The transverse-field Ising model on an 11-site fragment of the body-centred cubic lattice, at Γ = 1

With Pauli matrices on 11 sites, H = C − Γ Σ Xᵢ and C = Σ J ZᵢZⱼ over 16 bonds:
J = −1 on 1–5, 1–7, 2–5, 2–6, 2–7, 2–8, 3–6, 3–8, 4–7, 4–8, 5–9, 6–10, 7–9, 7–11, 8–10, 8–11
Bound the lowest energy E₀.

Bounds are rounded outwards (lower ones down, upper ones up), and the values g(b) are rounded down before they are summed. Errors come from the printed bounds.

C is least, −16, in 2 configurations, such as all up. So −16 − 11×1 = −27 ≤ E₀ ≤ −16. Give each site half of its bonds' energy, of size at most ½Σ|J|. Xᵢ anticommutes with that, so E₀ ≥ −6×√(1² + 1²) − 2×√(1² + 1.5²) − √(1² + 2²) − 2×√(1² + 2.5²) ≥ −19.713.

No off-diagonal element is positive, so E₀ ≥ min Hψ/ψ over configurations, for any ψ > 0 (Barta). Take ψ = r^(C/2) with r = 0.69. If flipping site i raises C by 2bᵢ, then Hψ/ψ = Σ g(bᵢ) with g(b) = −b/2 − 0.69ᵇ, which is at least −2.657 at b = 5, −2.227 at 4, −1.829 at 3, −1.477 at 2, −1.19 at 1, −1 at 0, −0.95 at −1, −1.101 at −2, −1.545 at −3, −2.412 at −4, −3.894 at −5. The worst configuration at each value of C:
C | configurations | down spins of the worst | Hψ/ψ
−16 | 2 | {} | 2g(5) + g(4) + 2g(3) + 6g(2) ≥ −20.061
−12 | 12 | {1} | g(5) + g(4) + 2g(3) + 5g(2) + g(1) + g(−2) ≥ −18.218
−10 | 16 | {5} | 2g(5) + g(3) + 5g(2) + 2g(0) + g(−3) ≥ −18.073
−8 | 48 | {2} | 2g(3) + 6g(2) + 2g(1) + g(−4) ≥ −17.312
−6 | 144 | {7} | g(5) + 2g(3) + 3g(2) + 4g(0) + g(−5) ≥ −18.64
−4 | 180 | {5,6} | 2g(5) + 2g(2) + 5g(0) + 2g(−3) ≥ −16.358
−2 | 352 | {3,7} | 2g(3) + 2g(2) + g(1) + 4g(0) + g(−2) + g(−5) ≥ −16.797
0 | 540 | {5,7} | g(5) + g(3) + 2g(2) + 3g(0) + 2g(−2) + g(−3) + g(−5) ≥ −18.081
2 | 352 | {1,5,7,8,9} | g(3) + 2g(2) + g(1) + 2g(0) + g(−1) + 3g(−2) + g(−5) ≥ −16.12
4 | 180 | {7,8} | 2g(3) + 5g(0) + 2g(−2) + 2g(−5) ≥ −18.648
6 | 144 | {5,6,7} | g(5) + 4g(0) + 3g(−2) + 2g(−3) + g(−5) ≥ −16.944
8 | 48 | {1,5…9} | 2g(2) + g(1) + g(−1) + 4g(−2) + g(−3) + g(−4) + g(−5) ≥ −17.349
10 | 16 | {5,7,8} | g(3) + 2g(0) + 5g(−2) + g(−3) + 2g(−5) ≥ −18.667
12 | 12 | {1,5,6,7,8} | g(2) + g(−1) + 5g(−2) + 2g(−3) + g(−4) + g(−5) ≥ −17.328
16 | 2 | {5,6,7,8} | 6g(−2) + 2g(−3) + g(−4) + 2g(−5) ≥ −19.896
So Barta's bound is E₀ ≥ −20.061.

The eigenvector certifies −18.13858 ≤ E₀ ≤ −18.13857. It has mean X ≈ 0.39, and weight ≈ 0.63 on the 2 minima of C. Optimized Barta and Rayleigh bounds, with sizes counted after symmetry, and errors from that upper end relative to the 2.13857 that it gains below −16:
  log ψ ∝ C (1 parameter): −20.041 (89%) and −17.741 (19%)
  a weight per bond (5 parameters): −19.764 (76%) and −17.816 (15%)
  + ZᵢZⱼ at distance 2 (14 parameters, 0.2 s): −18.416 (13%) and −18.019 (5.6%)
  + all ZᵢZⱼ (18 parameters): −18.353 (10%) and −18.062 (3.6%)
  + any function of each bᵢ (24 parameters, 0.2 s): −18.200 (2.9%) and −18.120 (0.87%)
Minimizing ⟨H⟩ subject only to ⟨O†O⟩ ≥ 0 needs no enumeration. It gives −18.402 (12%; 59 moments) with O spanned by 1 and single Paulis, −18.402 (12%; 108 moments) with bond ZZ too and −18.154 (0.72%; 532 moments, 0.6 s) with all bond strings.

The two simple lower bounds at other fields, each retuned:
Γ | anticommutation ≥ | r | Barta ≥ | E₀ ≤
0.25 | −16.27 | 0.494 | −16.46 | −16.13
3 | −37.10 | 0.854 | −37.19 | −34.49
10 | −111.34 | 0.9515 | −111.35 | −110.40